Cutting a C₁₂H₁₀ hydrocarbon with two pentagons into fragments: lower bounds in the Hubbard model

The molecule is C₁₂H₁₀, with the SMILES C=CC1=CC(=C)C2=C1C=CC2=C. Its 12 carbons, numbered in that order, have one π orbital each, and the 13 bonds are 1–2–3–4–5–6, 7–8–9–10–11–12, 3–8, 5–7 and 7–11. The Hamiltonian is H = −t Σ hᵢⱼ + U Σ nᵢ↑nᵢ↓, where hᵢⱼ = Σσ (c†ᵢσ cⱼσ + h.c.) hops along a bond. Here t = 1 and U = 12, so energies are in units of t.

We bound E₀, the lowest energy of this finite lattice model with 12 π electrons, using interacting pieces of at most six atoms.

Bounds are rounded outwards (lower ones down, upper ones up). Gaps and percentages come from the printed numbers.

From above, the best determinant found, with Sᶻ = 1, gives −1.987 and a Lanczos vector of spin 0 over 853,776 determinants gives E₀ ≤ −2.727, with a hopping energy of −5.32. For a lower bound, put xᵢ = nᵢ − 1 and qᵢ = xᵢ²/2. Since Σxᵢ = 0, the on-site terms equal 12Σqᵢ, and any multiple μΣxᵢ can be subtracted. If H is cut into pieces, E₀ is at least the sum of their lowest eigenvalues, each taken over all electron numbers N and spins S (Anderson's bound).

Start with the pentagons with linking pieces. A linking piece is a bond that those rings miss, with its neighbours if that makes at most six. Each term is shared equally among those of the five pieces that contain it. Here μ = 0.

piece | how many | N, S | energy ≥
−(h₁₂ + h₂₃) − (1/2)(h₃₄ + h₃₈) + 12(q₁ + q₂) + 6q₃ + 4(q₄ + q₈) | 1 | 5, 1/2 | −0.7982
−(1/2)(h₃₄ + h₃₈ + h₄₅ + h₅₇ + h₇₈) + 6(q₃ + q₅) + 4(q₄ + q₈) + 3q₇ | 1 | 5, 1/2 | −0.6794
−(1/2)(h₄₅ + h₅₇) − h₅₆ + 4q₄ + 6q₅ + 12q₆ + 3q₇ | 1 | 4, 1 | −0.5778
−(1/2)(h₇₈ + h₇,₁₁ + h₁₀,₁₁) − (h₈₉ + h₉,₁₀) + 3q₇ + 4q₈ + 12q₉ + 6(q₁₀ + q₁₁) | 1 | 5, 1/2 | −1.0256
−(1/2)(h₇,₁₁ + h₁₀,₁₁) − h₁₁,₁₂ + 3q₇ + 6(q₁₀ + q₁₁) + 12q₁₂ | 1 | 4, 1 | −0.5626

So E₀ ≥ −0.7982 − 0.6794 − 0.5778 − 1.0256 − 0.5626 = −3.6436. The pieces' ground states disagree: ⟨h₇₈⟩ is 0.56 in {7, 8, 9, 10, 11} but 0.94 in {3, 4, 5, 7, 8} (the trial state has 0.55), and ⟨q₇⟩ is 0.011 in {7, 10, 11, 12} but 0.040 in {3, 4, 5, 7, 8} (the trial state has 0.022). Moving a little of a term to the piece where it contributes the higher energy raises the sum.

The next table tunes the shares, then adds a free-electron piece that spans the whole graph (its minimum is −Σ|one-electron levels|), and then lets overlapping pieces trade terms Sᵢ·Sⱼ, xᵢxⱼ and longer hops that cancel in the sum. Each entry has its own tuned μ. A piece that lies inside a larger one is dropped.

pieces | how many | atoms in each | equal | tuned | free piece | trades | gap/hopping energy | seconds
bonds | 13 | 2 | −8.796 | −8.409 | −8.335 | −8.335 | 105% | 1.1
stars (an atom and its neighbours) | 9 | 3–4 | −4.585 | −3.354 | −3.354 | −3.314 | 11% | 2.4
connected triples | 19 | 3 | −5.328 | −4.296 | −4.296 | −4.231 | 28% | 6.2
pentagons with linking pieces | 5 | 4–5 | −3.644 | −3.237 | −3.237 | −3.134 | 7.7% | 3.0
connected sets of four | 32 | 4 | −5.130 | −3.307 | −3.307 | −3.048 | 6.0% | 46
bonds with all their neighbours | 10 | 4–6 | −4.361 | −3.087 | −3.087 | −2.865 | 2.6% | 37

For the bonds with all their neighbours, the three steps remove 78%, 0% and 14% of the equal shares' gap. The connected sets of four end above the pentagons with linking pieces, although the latter have up to five atoms.

Here is a whole certificate on the bonds with all their neighbours, with the shares from the column “tuned” rounded. Here μ = 0. A piece's slack is its mean in the trial state less its bound.

piece | copies | N, S | energy ≥ | slack
−h₁₂ − 0.9h₂₃ − 0.45h₃₄ − 0.35h₃₈ + 12q₁ + 11.9q₂ + 9.1q₃ + 1.25q₄ − 0.05q₈ | 1 | 4, 0 or 6, 0 | −0.661 | 0.040
−0.05(h₂₃ + h₄₅) − 0.15h₃₄ − 0.1h₃₈ + 0.1q₂ + 1.75q₃ + 1.6q₄ + 0.05q₈ | 1 | 5, 1/2 | −0.088 | 0.020
−0.05(h₂₃ + h₃₄ + h₇₈ + h₈₉) − 0.1h₃₈ + 0.95(q₃ + q₈) + 0.1q₄ + 0.05(q₇ + q₉) | 1 | 6, 0 | −0.086 | 0.022
−0.35(h₃₄ + h₅₇) − 0.8h₄₅ − 0.7h₅₆ − 0.1q₃ + 9q₄ + 8.3(q₅ + q₆) + 0.25q₇ | 1 | 5, 1/2 | −0.518 | 0.052
−0.15(h₃₈ + h₅₇ + h₇,₁₁ + h₈₉) − 0.3h₇₈ + 0.1(q₃ + q₁₁) + 0.05q₅ + 3.6q₇ + 3.5q₈ + 0.25q₉ | 1 | 6, 0 | −0.211 | 0.054
−0.3h₃₈ − 0.35h₇₈ − 0.7h₈₉ − 0.4h₉,₁₀ + 0.2q₃ + 0.45q₇ + 7.3q₈ + 8.85q₉ + 0.35q₁₀ | 1 | 5, 1/2 | −0.430 | 0.074
−0.15(h₄₅ + h₇₈ + h₇,₁₁) − 0.3h₅₆ − 0.35h₅₇ + 0.05(q₄ + q₁₁) + 3.6q₅ + 3.7q₆ + 3.85q₇ + 0.1q₈ | 1 | 6, 0 | −0.255 | 0.040
−0.15(h₅₇ + h₇₈ + h₁₀,₁₁) − 0.3(h₇,₁₁ + h₁₁,₁₂) + 0.05q₅ + 3.85q₇ + 0.1q₈ + 3.3q₁₁ + 3.65q₁₂ | 1 | 6, 0 | −0.244 | 0.034
−0.4(h₇,₁₁ + h₉,₁₀) − 0.8h₁₀,₁₁ − 0.7h₁₁,₁₂ − 0.05q₇ + 0.3q₉ + 9.9q₁₀ + 8.55q₁₁ + 8.35q₁₂ | 1 | 4, 0 or 6, 0 | −0.536 | 0.047
−0.1h₈₉ − 0.2h₉,₁₀ − 0.05h₁₀,₁₁ + 0.05q₈ + 2.55q₉ + 1.75q₁₀ | 1 | 4, 0 | −0.090 | 0.009

So E₀ ≥ −0.661 − 0.088 − 0.086 − 0.518 − 0.211 − 0.430 − 0.255 − 0.244 − 0.536 − 0.090 = −3.119. The slacks add up to 0.392, which is this certificate's gap, and 19% of that lies in the piece on {3, 7, 8, 9, 10}. The best entry in the table of all the cuts gives −2.865 ≤ E₀ ≤ −2.727.